Weighted cluster bounds for the extended Hubbard model on a chain with triangles, four-rings and four sites per cell at n = 1/4

Spin-½ electrons move on an infinite one-dimensional lattice with sites A, B, C and D in each cell. Each cell's bonds, with the far end's cell offset in brackets, are of five types:
  α: A–C
  β: B–C, C–D
  γ: B–D
  δ: A–D(1), B–A(1)
  ζ: C–C(1)
Coordination numbers are 3 for A, B and D, and 5 for C.

  H = Σ_bonds [−t T_ij + V n_i n_j] + Σ_sites U d_i,

with T_ij = Σ_σ (c†_iσ c_jσ + h.c.), n_i = n_i↑ + n_i↓ and d_i = n_i↑ n_i↓. Here t = 1, V = 1 and U = 2. There are n = 1/4 electrons per site, or 1 per cell, and e is the ground-state energy per site. How well do clusters of 2 to 8 sites bound e from below?

Bounds are rounded outwards (lower ones down, upper ones up), and levels are rounded down unless marked “about”. Unless stated otherwise, gaps and percentages come from the printed numbers.

Single bonds. Sharing each site's terms equally among its bonds writes H − μ Σ n_i, with μ = −3, as a sum of two-site operators h.
  α, 1 per cell (1 = A, 2 = C): h = −T_12 + n_1 n_2 + (2/3) d_1 + 0.4 d_2 + n_1 + 0.6 n_2. With N = 0 to 4 electrons the lowest levels are 0, 0.8 − 0.2√26 ≥ −0.2199, 4/15, 74/15 − (1/3)√10 ≥ 3.8792 and 124/15.
  β, 2 per cell (1 = B, 2 = C): the same h as α.
  γ, 1 per cell (1 = B, 2 = D): h = −T_12 + n_1 n_2 + (2/3)(d_1 + d_2) + (n_1 + n_2). The levels are 0, 0, 17/6 − (1/6)√145 ≥ 0.8264, 14/3 and 28/3.
  δ, 2 per cell (1 = A, 2 = D): the same h as γ.
  ζ, 1 per cell (1 = C, 2 = C): h = −T_12 + n_1 n_2 + 0.4(d_1 + d_2) + 0.6(n_1 + n_2). The levels are 0, −0.4, 1.9 − 0.1√409 ≥ −0.1224, 3.2 and 7.2.
A cell has ⟨Σ n_i⟩ = 1, so e ≥ [−0.2199 + 2 × (−0.2199) + 0 + 2 × (0) − 0.4 − 3]/4 ≥ −1.0150.

Upper bounds come from trial states. Uncorrelated sites, filled at random so as to minimize just the on-site terms, have energy 7/64. A Hartree–Fock state in a doubled cell (local spins up to 0.03, hardly any net spin) gives e ≤ −0.6788. Matrix-product states of bond dimension 16, 40 and 100 give e ≤ −0.6852, −0.6915 and −0.6929. A gap is the distance from a lower bound to −0.6929, relative to the energy 7/64 + 0.6929 ≈ 0.8023 gained over the uncorrelated sites.

Anderson's clusters. Averaging a ground state over the lattice's symmetries keeps its energy and gives equivalent terms equal means. The equivalent sites are B ~ D. So if a cluster operator h has the same total coefficient, for each type of term, as one cell of H − μ Σ n_i, then 4e − μ = ⟨h⟩, which is at least the lowest level λ of h over all sectors of particle number and Sᶻ. Each bound has its own best μ, and a cluster's means refer to a mixture of the lowest states of h with the right density. Several clusters (I, II, …) may share h, and then their λ add. In equal sharing, each of them counts once for every symmetric copy that it has per cell. The table gives the lower bound on e when each total is shared equally, and when the shares are optimized. Sites are named by position, so B1 is site B of cell 1.
row | sites | shape | bonds | largest sector | equal weights | optimized | gap | seconds
(a) | B0 C0 D0; A0 C0 D1; B0 C0 C1 | triangle; path; path | 2β 1γ; 1α 1δ; 1β 1ζ | 9 | −0.9835 | −0.9246 | 29% | 0.1
(b) | A0 C0 C1 D1; A0 B0 C0 D0 | 4-ring; triangle, one dangling site | 1α 1β 1δ 1ζ; 1α 2β 1γ | 36 | −0.9216 | −0.8821 | 24% | 0.1
(c) | A0 C0 C1 D1; A0 B1 C1 D1 | 4-ring; triangle, one dangling site | 1α 1β 1δ 1ζ; 2β 1γ 1δ | 36 | −0.9216 | −0.8821 | 24% | 0.1
(d) | A0 C0 B1 C1 D1 | triangle, 4-ring | 1α 2β 1γ 1δ 1ζ | 100 | −0.8745 | −0.8494 | 20% | <0.1
(e) | A0 B0 C0 D0 C1 D1 | triangle, 4-ring | 1α 3β 1γ 1δ 1ζ | 400 | −0.8707 | −0.8436 | 19% | 0.2
(f) | B0 C0 D0 A1 C1 D2 | triangle, 4-ring, one dangling site | 1α 2β 1γ 2δ 1ζ | 400 | −0.8998 | −0.8424 | 19% | 0.3
(g) | A0 B0 C0 D0 A1 C1 D1 | triangle, two 4-rings | 2α 3β 1γ 2δ 1ζ | 1225 | −0.8511 | −0.8372 | 18% | 1
(h) | A0 B1 C1 D1 A2 C2 D3 | triangle, 4-ring, two dangling sites | 1α 2β 1γ 3δ 1ζ | 1225 | −0.9422 | −0.8394 | 18% | 1
(i) | A0 B0 C0 D0 A1 B1 C1 D1 | two triangles, two 4-rings | 2α 4β 2γ 2δ 1ζ | 4900 | −0.8571 | −0.8364 | 18% | 7
(j) | A0 C0 A1 B1 C1 D1 A2 C2 | triangle, two 4-rings, one dangling site | 3α 2β 1γ 2δ 2ζ | 4900 | −0.9179 | −0.8193 | 16% | 8
With equal weights (f), (h), (i) and (j) each lose to some smaller cluster. Optimized, (d) with 5 sites beats every equal-weight row. At equal size, optimized (j) beats (i) despite having fewer bonds.

Number the sites as listed, from 1. Row (d) has bonds α 12, β 34 45, γ 35, δ 15, ζ 24. Its optimized weights, at μ = −2.64, round to
  h = −T_12 − 0.75 T_34 − 1.25 T_45 − T_35 − 2 T_15 − T_24 + 2 d_1 + 1.32 d_3 + 2.68 d_5 + 0.8 d_2 + 1.2 d_4 + n_1 n_2 + 0.74 n_3 n_4 + 1.26 n_4 n_5 + n_3 n_5 + 2 n_1 n_5 + n_2 n_4 + 2.64 n_1 + 1.47 n_3 + 3.81 n_5 + 1.04 n_2 + 1.6 n_4.
With 0, 1, 2, … electrons the lowest levels are about 0.00, −0.759, −0.756, 1.16, 3.64, 7.99, 13.71, 20.08, 27.37, 41.05, 57.12. The proved minimum gives e ≥ [−0.7588 − 2.64]/4 = −0.8497. A separate certificate, not shown, has less rounded coefficients, and its own minimum over all particle numbers gives −0.8494.

Row (e) has bonds α 13, β 23 34 56, γ 24, δ 16, ζ 35. Its optimized weights, at μ = −2.81, round to
  h = −T_13 − 1.52(T_23 + T_34)/2 − 0.48 T_56 − T_24 − 2 T_16 − T_35 + 2 d_1 + 2.99(d_2 + d_4)/2 + 1.01 d_6 + 1.47 d_3 + 0.53 d_5 + n_1 n_3 + 1.42(n_2 n_3 + n_3 n_4)/2 + 0.58 n_5 n_6 + n_2 n_4 + 2 n_1 n_6 + n_3 n_5 + 2.81 n_1 + 3.33(n_2 + n_4)/2 + 2.29 n_6 + 1.95 n_3 + 0.86 n_5.
The levels are about 0.00, −0.564, −0.564, 0.54, 2.29, 4.47, 7.54, 12.51, 18.67, 26.49, 35.06, 46.07, 58.48. The proved minimum gives e ≥ [−0.5645 − 2.81]/4 ≥ −0.8437. A separate certificate with less rounded coefficients gives −0.8436.

Row (f) has bonds α 45, β 12 23, γ 13, δ 14 46, ζ 25. Its optimized weights, at μ = −2.75, round to
  h = −T_45 − 1.32 T_12 − 0.68 T_23 − T_13 − 1.09 T_14 − 0.91 T_46 − T_25 + 2 d_4 + 2.84 d_1 + 0.97 d_3 + 0.19 d_6 + 1.07 d_2 + 0.93 d_5 + n_4 n_5 + 1.31 n_1 n_2 + 0.69 n_2 n_3 + n_1 n_3 + 1.63 n_1 n_4 + 0.37 n_4 n_6 + n_2 n_5 + 2.75 n_4 + 3.17 n_1 + 1.54 n_3 + 0.79 n_6 + 1.67 n_2 + 1.08 n_5.
The levels are about 0.00, −0.621, −0.618, 0.13, 1.03, 3.05, 5.44, 10.55, 16.56, 23.25, 31.15, 43.39, 58.00. The proved minimum gives e ≥ [−0.6210 − 2.75]/4 ≥ −0.8428. A separate certificate with less rounded coefficients gives −0.8424.

Row (g) has bonds α 13 56, β 23 34 67, γ 24, δ 17 25, ζ 36. In its certificate, at μ = −2.85, h is the sum over rows of the coefficient times the average of the operators.
operators | equal share | mean at equal shares (uncertified) | optimized coefficient, rounded
T_ij on α bonds, total −1:
  T_13 | 1/2 | 0.55 | −0.52
  T_56 | 1/2 | 0.53 | −0.48
T_ij on β bonds, total −2:
  T_23 | 1/3 | 0.72 | −1.06
  T_34 | 1/3 | 0.56 | −0.05
  T_67 | 1/3 | 0.43 | −0.89
T_ij on δ bonds, total −2:
  T_17 | 1/2 | 0.30 | 0.37
  T_25 | 1/2 | 0.50 | −2.37
d_i on A, total 2:
  d_1 | 1/2 | 0.003 | 0.55
  d_5 | 1/2 | 0.01 | 1.45
d_i on B and D, total 4:
  d_2 | 1/3 | 0.01 | 2.8
  d_4 | 1/3 | 0.004 | 0.5
  d_7 | 1/3 | 0.002 | 0.7
d_i on C, total 2:
  d_3 | 1/2 | 0.04 | 1.29
  d_6 | 1/2 | 0.02 | 0.71
n_i n_j on α bonds, total 1:
  n_1 n_3 | 1/2 | 0.04 | 0.39
  n_5 n_6 | 1/2 | 0.04 | 0.61
n_i n_j on β bonds, total 2:
  n_2 n_3 | 1/3 | 0.07 | 1.2
  n_3 n_4 | 1/3 | 0.04 | 0.73
  n_6 n_7 | 1/3 | 0.02 | 0.07
n_i n_j on δ bonds, total 2:
  n_1 n_7 | 1/2 | 0.005 | 0.76
  n_2 n_5 | 1/2 | 0.02 | 1.24
n_i on A, total 2.85:
  n_1 | 1/2 | 0.17 | 0.16
  n_5 | 1/2 | 0.22 | 2.69
n_i on B and D, total 5.7:
  n_2 | 1/3 | 0.30 | 4.19
  n_4 | 1/3 | 0.18 | 0.73
  n_7 | 1/3 | 0.14 | 0.78
n_i on C, total 2.85:
  n_3 | 1/2 | 0.46 | 1.38
  n_6 | 1/2 | 0.34 | 1.47
The terms that leave no choice add −T_24 − T_36 + n_2 n_4 + n_3 n_6.
The levels are about 0.00, −0.498, −0.503, −0.29, 0.39, 1.60, 3.02, 5.66, 8.76, 12.70, 17.05, 23.60, 31.17, 43.83, 58.80. The proved minimum gives e ≥ [−0.5028 − 2.85]/4 = −0.8382. A separate certificate with less rounded coefficients gives −0.8372. Equal weights let ⟨T_23⟩ exceed ⟨T_67⟩ by 0.29, and the optimum brings both to about 0.56.

Reweighting (g) gains 0.0139, or 8.8% of its gap at equal weights. By the unrounded bounds of separate runs, reweighting only n_i gives 91% of that gain, only T_ij gives 88%, only n_i n_j gives 60% and only d_i gives 37%. Reweighting all but n_i gives 92%, all but T_ij gives 95%, all but n_i n_j gives 96% and all but d_i gives 96%.

The gap 0.1443 of (g) splits among the terms of H by the difference of their uncertified means:
term | coefficient per site | mean in the bound | in the best trial state | part of the gap
T_ij on α bonds | −0.25 | 0.5519 | 0.5033 | 0.0122
T_ij on β bonds | −0.5 | 0.5616 | 0.5499 | 0.0059
T_ij on γ bonds | −0.25 | 0.3954 | 0.4256 | −0.0076
T_ij on δ bonds | −0.5 | 0.3900 | 0.3031 | 0.0435
T_ij on ζ bonds | −0.25 | 0.8135 | 0.4664 | 0.0868
d_i on C | 0.5 | 0.0335 | 0.0237 | −0.0049
n_i n_j on δ bonds | 0.5 | 0.0112 | 0.0221 | 0.0055
n_i n_j on ζ bonds | 0.25 | 0.0737 | 0.0902 | 0.0041
Five smaller terms, not listed, make up −0.0012.

Result: −0.8193 ≤ e ≤ −0.6929, a gap of 16%. The lower bound comes from row (j), by a separate certificate that is not shown. The best mean-field energy found, −0.6788, is too high by 0.0141 to 0.1405.